Bounds on the spin states of a square of two-orbital ions with seven electrons

The cluster has eight orbitals and seven electrons, with model parameters in eV:
- ions A, B, C and D: orbitals a and b at ε = 0, with a raised by 0.3; U = 3, J = 0.7
Each atom has Σ εᵢnᵢ + U Σ nᵢ↑nᵢ↓, plus Kanamori's (U − 5J/2)nᵢnⱼ − 2J Sᵢ·Sⱼ + J(c†ᵢ↑c†ᵢ↓cⱼ↓cⱼ↑ + h.c.) for each pair of its orbitals. The hopping −t Σσ (c†ᵢσ cⱼσ + h.c.) has t = 0.4 for A(a)–B(a), B(a)–C(a), C(a)–D(a) and A(a)–D(a).

E(S) is this finite model's lowest energy with total spin S, measured from 3.6 eV, the rounded minimum without hopping. Which spin is lowest, and how much of the Hilbert space does a proof need?

Bounds are rounded outwards (lower ones down, upper ones up, after a tiny safety margin that can shift even round values). Unless stated otherwise, differences and percentages come from the printed numbers.

Write n(s) for an atom with n electrons and spin s. The atomic multiplets used below are
- A, B, C and D: 1(1/2) at 0; 2(1) at 1.2; 2(0) at 2.6; 3(1/2) at 6.1

Sort the states of spin S into classes by the multiplet on each atom, merging classes that differ by a symmetry of the bond pattern. If a state's parts have lengths xₖ, then ⟨H⟩ ≥ Σ fₖxₖ² − 2Σ τₖₗxₖxₗ, where fₖ is class k's atomic energy and τₖₗ, for l < k, is the norm of the hopping between two classes. So this comparison matrix's lowest eigenvalue bounds E(S) from below. H also conserves the parity of the electron count in each of {A(a), B(a), C(a), D(a)}, A(b), B(b), C(b) and D(b), so each parity sector can have its own matrix, and E(S) is at least the least of their bounds. Numerically a lowest state lies in (odd, odd, odd, odd, odd) for S = 1/2 and 5/2. There the matrix has 10 classes for S = 1/2 and five classes for S = 5/2. Hopping within a class lowers f by the amount shown.

class | A B C D | f | τ to earlier rows, S = 1/2 | τ to earlier rows, S = 5/2 | x² at the bound, S = 5/2 | true weight
1 | 2(1) 2(1) 2(1) 1(1/2) | 0 | 0.566 within | 0.721 within | 0.851 | 0.966
2 | 2(1) 2(0) 2(1) 1(1/2) | 1.4 | – | – | 0.017 | 0.002
3 | 2(1) 2(1) 2(0) 1(1/2) | 1.4 | 0.447 to 1, 0.490 to 2, 0.200 within | 0.447 to 1, 0.566 to 2, 0.200 within | 0.071 | 0.008
4 | 2(1) 2(0) 1(1/2) 2(0) | 2.8 | 0.566 to 2 | no such state | – | –
5 | 2(1) 2(0) 2(0) 1(1/2) | 2.8 | 0.346 to 3, 0.283 to 4, 0.200 within | no such state | – | –
6 | 3(1/2) 1(1/2) 2(1) 1(1/2) | 3.7 | 0.894 to 1, 0.490 to 2, 0.400 to 3, 0.346 to 5 | 0.693 to 1, 0.566 to 2, 0.400 to 3 | 0.036 | 0.013
7 | 3(1/2) 2(1) 1(1/2) 1(1/2) | 3.7 | 0.632 to 1, 0.400 to 2, 0.283 to 3, 0.283 to 5, 0.490 to 6, 0.400 within | 0.490 to 1, 0.400 to 2, 0.283 to 3, 0.566 to 6, 0.400 within | 0.025 | 0.011
8 | 2(0) 2(0) 2(0) 1(1/2) | 4.2 | 0.490 to 5, 0.400 within | no such state | – | –
9 | 3(1/2) 1(1/2) 2(0) 1(1/2) | 5.1 | 0.663 to 3, 0.490 to 4, 0.346 to 5, 0.490 to 7, 0.490 to 8 | no such state | – | –
10 | 3(1/2) 2(0) 1(1/2) 1(1/2) | 5.1 | 0.490 to 3, 0.400 to 4, 0.283 to 5, 0.490 to 6, 0.346 to 7, 0.400 to 8, 0.283 to 9, 0.200 within | no such state | – | –

With their entries unrounded, the matrices' lowest eigenvalues are at least −1.1132 and −1.0763. Next, keep all states below a cut in f. Alone they give an upper bound. Keeping their coupling to the rest, whose own block is replaced by floors from its comparison matrix, gives a lower bound. For S = 5/2 the cuts keep 24, 84 and 216 of 216 states. The last row is a verified diagonalization, and the others took 54 s in all.

method | E(1/2) | E(3/2) | E(5/2) | E(7/2)
classes by charge alone | ≥ −1.2001 | ≥ −1.2111 | ≥ −1.2025 | ≥ −0.8001
classes by multiplet | ≥ −1.1132 | ≥ −1.1533 | ≥ −1.0763 | ≥ −0.8001
classes by multiplet and parity | ≥ −1.1132 | ≥ −1.1533 | ≥ −1.0763 | ≥ −0.8001
cut at 1 eV | [−1.114, −0.565] | [−1.154, −0.647] | [−0.978, −0.721] | [−0.8001, −0.7999]
cut at 3 eV | [−0.767, −0.600] | [−0.835, −0.673] | [−0.8257, −0.7367] | [−0.8001, −0.7999]
cut at 6 eV | [−0.7399, −0.7398] | [−0.8131, −0.8130] | [−0.8184, −0.8183] | [−0.8001, −0.7999]
all states | [−0.73981, −0.73980] | [−0.81301, −0.81300] | [−0.81839, −0.81838] | [−0.80001, −0.79999]

For S = 5/2 the multiplet bound in the sector shown misses the last row's upper end by 0.25792 eV, or 32% of |E(5/2)|, which measures the gain from hopping. Making the true state's couplings between classes all negative accounts for 0.4% of the unrounded slack; that part is interference around loops of classes. The ground state is a sextet, and the quartet is 5.37 to 5.39 meV higher. Given its upper bound, the rows down to the cut at 6 eV already exclude the other spins shown. Comparing the bounds by multiplet and parity with each other would wrongly favour S = 3/2.

With every hopping scaled, the bound by multiplet and parity and a numerical eigenvector give these brackets.

factor | E(1/2) | E(3/2) | E(5/2) | E(7/2) | width/|E(5/2)|
0.25 | [−0.172, −0.152] | [−0.190, −0.170] | [−0.202, −0.186] | [−0.20001, −0.19999] | 8.6%
0.5 | [−0.410, −0.327] | [−0.442, −0.362] | [−0.449, −0.384] | [−0.40001, −0.39999] | 17%
1.5 | [−2.089, −1.273] | [−2.119, −1.341] | [−1.855, −1.310] | [−1.20001, −1.19999] | 42%
2 | [−3.232, −1.884] | [−3.243, −1.936] | [−2.728, −1.870] | [−1.60001, −1.59999] | 46%